Sums of squares for a spin-½ chain with XXZ, ZX and X terms

Each site n ∈ ℤ has a spin ½, with Pauli matrices Xₙ, Yₙ, Zₙ, and

H = Σₙ [XₙXₙ₊₁Zₙ₊₂ + ZₙXₙ₊₁ + 0.5 Xₙ].

Bound the ground-state energy per site, e, by writing H as a constant plus squares.

Bounds are rounded outwards (lower ones down, upper ones up). Gaps come from the printed numbers.

Term by term, e ≥ −2.5. Anticommuting terms do better, with a term shared among its translates where that helps: (Z₁X₂ + 0.5X₁)² = 1.25 and ((1/3)X₁X₂Z₃ + (1/3)X₂X₃Z₄ + (1/3)X₃X₄Z₅)² = 1/3, so e ≥ −√1.25 − √(1/3) ≥ −1.696.

A square A†A has a nonnegative mean, and a Pauli string's lies in [−1, 1]. Write ≃ for equality once summed over translates.
A = 4 + 2iY₁X₂ + 4Z₁X₂ + X₁X₂Z₃ has A†A = 37 + 16X₁ + 32Z₁X₂ − 4Z₁Z₃ + 8X₁X₂Z₃.
B = 5 − 2iY₂X₃ + 3X₁X₂Z₃ + 4X₂X₃Z₄ + 3X₃X₄Z₅ has B†B = 63 + 16Z₂Z₄ + 30X₁X₂Z₃ + 40X₂X₃Z₄ + 30X₃X₄Z₅ ≃ 63 + 16Z₁Z₃ + 100X₁X₂Z₃.
The summand of H is then ≃ 0.03125 A†A + 0.0075 B†B − 1.62875 + 0.005 Z₁Z₃, so e ≥ −1.62875 − 0.005 = −1.63375.

A better choice:
C = 11 − 2iY₁ − 3Z₃ − 3iY₂X₃ − 2Z₂X₃ + Z₃X₄ + 7X₁X₂Z₃ + 5X₂X₃Z₄ + 8X₃X₄Z₅ has C†C = 286 + 12X₂ − 66Z₃ − 6X₄ − 42X₁X₂ − 18Y₂Y₃ − 44Z₂X₃ + 22Z₃X₄ + 30Z₂Z₄ + 154X₁X₂Z₃ − 28X₁Y₂Y₃ + 12Y₁Y₂X₃ + 28Z₁X₂Z₃ + 110X₂X₃Z₄ + 10X₂Y₃Y₄ + 6Y₂Y₃X₄ + 176X₃X₄Z₅ + 14X₁X₂X₄ − 32Z₂X₄Z₅ ≃ 286 + 6X₁ − 66Z₁ − 42X₁X₂ − 18Y₁Y₂ − 22Z₁X₂ + 30Z₁Z₃ + 440X₁X₂Z₃ − 18X₁Y₂Y₃ + 18Y₁Y₂X₃ + 28Z₁X₂Z₃ + 14X₁X₂X₄ − 32Z₁X₃Z₄.
D = 10 + iY₁ − 2Z₃ + 4Z₁X₂ + 3iY₂X₃ + 7Z₂X₃ + 2X₁X₂Z₃ + 3X₂X₃Z₄ has D†D = 192 + 42X₂ − 40Z₃ + 80Z₁X₂ + 12Y₂Y₃ + 140Z₂X₃ − 18Z₂Z₄ + 40X₁X₂Z₃ + 28X₁Y₂Y₃ + 6Y₁Y₂X₃ − 20Z₁X₂Z₃ − 24Z₁Z₂X₃ + 60X₂X₃Z₄ + 24Z₁X₃Z₄ ≃ 192 + 42X₁ − 40Z₁ + 12Y₁Y₂ + 220Z₁X₂ − 18Z₁Z₃ + 100X₁X₂Z₃ + 28X₁Y₂Y₃ + 6Y₁Y₂X₃ − 20Z₁X₂Z₃ − 24Z₁Z₂X₃ + 24Z₁X₃Z₄.
E = 5 + iY₁ + 3Z₂ + 2X₃ + 3iY₂X₃ + 6Z₂X₃ + 3Z₃X₄ − X₁X₂Z₃ has E†E = 94 + 36X₂ + 54Z₂ + 56X₃ + 18X₂X₃ + 72Z₂X₃ + 30Z₃X₄ − 10X₁X₂Z₃ − 12X₁Y₂Y₃ + 6Y₁Y₂X₃ + 2Z₁X₂Z₃ − 18Y₂Y₃X₄ + 18Z₂Z₃X₄ − 6X₁X₂X₄ ≃ 94 + 92X₁ + 54Z₁ + 18X₁X₂ + 102Z₁X₂ − 10X₁X₂Z₃ − 12X₁Y₂Y₃ − 12Y₁Y₂X₃ + 2Z₁X₂Z₃ + 18Z₁Z₂X₃ − 6X₁X₂X₄.
The summand of H is then ≃ 0.00172 C†C + 0.00283 D†D + 0.004 E†E − 1.41128 + 0.00282 X₁ + 0.01072 Z₁ + 0.00024 X₁X₂ − 0.003 Y₁Y₂ + 0.00724 Z₁X₂ − 0.00066 Z₁Z₃ + 0.0002 X₁X₂Z₃ − 0.00028 X₁Y₂Y₃ + 0.00006 Y₁Y₂X₃ + 0.00044 Z₁X₂Z₃ − 0.00408 Z₁Z₂X₃ − 0.00008 X₁X₂X₄ − 0.01288 Z₁X₃Z₄, so e ≥ −1.45398, after subtracting the sizes of the leftover strings.

Matrix-product states of bond dimension χ give e ≤ −1.126 (χ = 2), −1.168 (χ = 4), −1.188 (χ = 8), −1.190 (χ = 16) and −1.191 (χ = 32). From its unrounded means, the best has ⟨C†C⟩ = 66.5, ⟨D†D⟩ = 19 and ⟨E†E⟩ = 14.7. With their weights these contribute 0.114 + 0.054 + 0.059 = 0.227 to its excess of about 0.263 over −1.45398, and the leftover strings the rest. The best product state found has −0.959, which puts the correlation energy at about 0.232. Gaps to −1.191 below are fractions of that.

A semidefinite program finds the best squares built from all strings, of limited length, in a window of sites, with leftover terms of H bounded by their size:

most factors | most sites spanned | window | strings | e ≥ | gap | time
1 | 1 | 4 | 13 | −2.095 | 390% | 0.02 s
1 | 1 | 12 | 37 | −2.093 | 389% | 0.03 s
2 | 2 | 4 | 40 | −1.411 | 95% | 0.03 s
2 | 2 | 10 | 112 | −1.371 | 78% | 0.4 s
2 | 3 | 6 | 100 | −1.297 | 46% | 0.3 s
3 | 3 | 4 | 112 | −1.382 | 82% | 0.2 s
3 | 3 | 6 | 208 | −1.242 | 22% | 3 s
2 | 3 | 10 | 184 | −1.287 | 41% | 3 s

So −1.242 ≤ e ≤ −1.191. The lower bound comes from the row (3, 3, 6), by a separate certificate that is not printed. The row (2, 3, 6) falls from −1.297 to −1.317 when the squares may not use XₙZₙ₊₁ anywhere, −1.315 without Xₙ, −1.312 without Yₙ, −1.309 without YₙZₙ₊₁, −1.308 without Zₙ, −1.307 without XₙYₙ₊₁, −1.301 without XₙXₙ₊₁ and −1.301 without ZₙXₙ₊₁. Other strings, which it uses no more than these, were not tested.

uncertified mean | best row's optimum | trial state
XₙXₙ₊₁Zₙ₊₂ | −0.506 | −0.452
ZₙXₙ₊₁ | −0.600 | −0.588
Xₙ | −0.271 | −0.303
Zₙ | 0.161 | 0.200
XₙXₙ₊₁ | −0.017 | −0.005
YₙYₙ₊₁ | −0.163 | −0.178
ZₙZₙ₊₂ | −0.017 | −0.019
XₙYₙ₊₁Yₙ₊₂ | 0.434 | 0.371
YₙYₙ₊₁Xₙ₊₂ | −0.030 | −0.039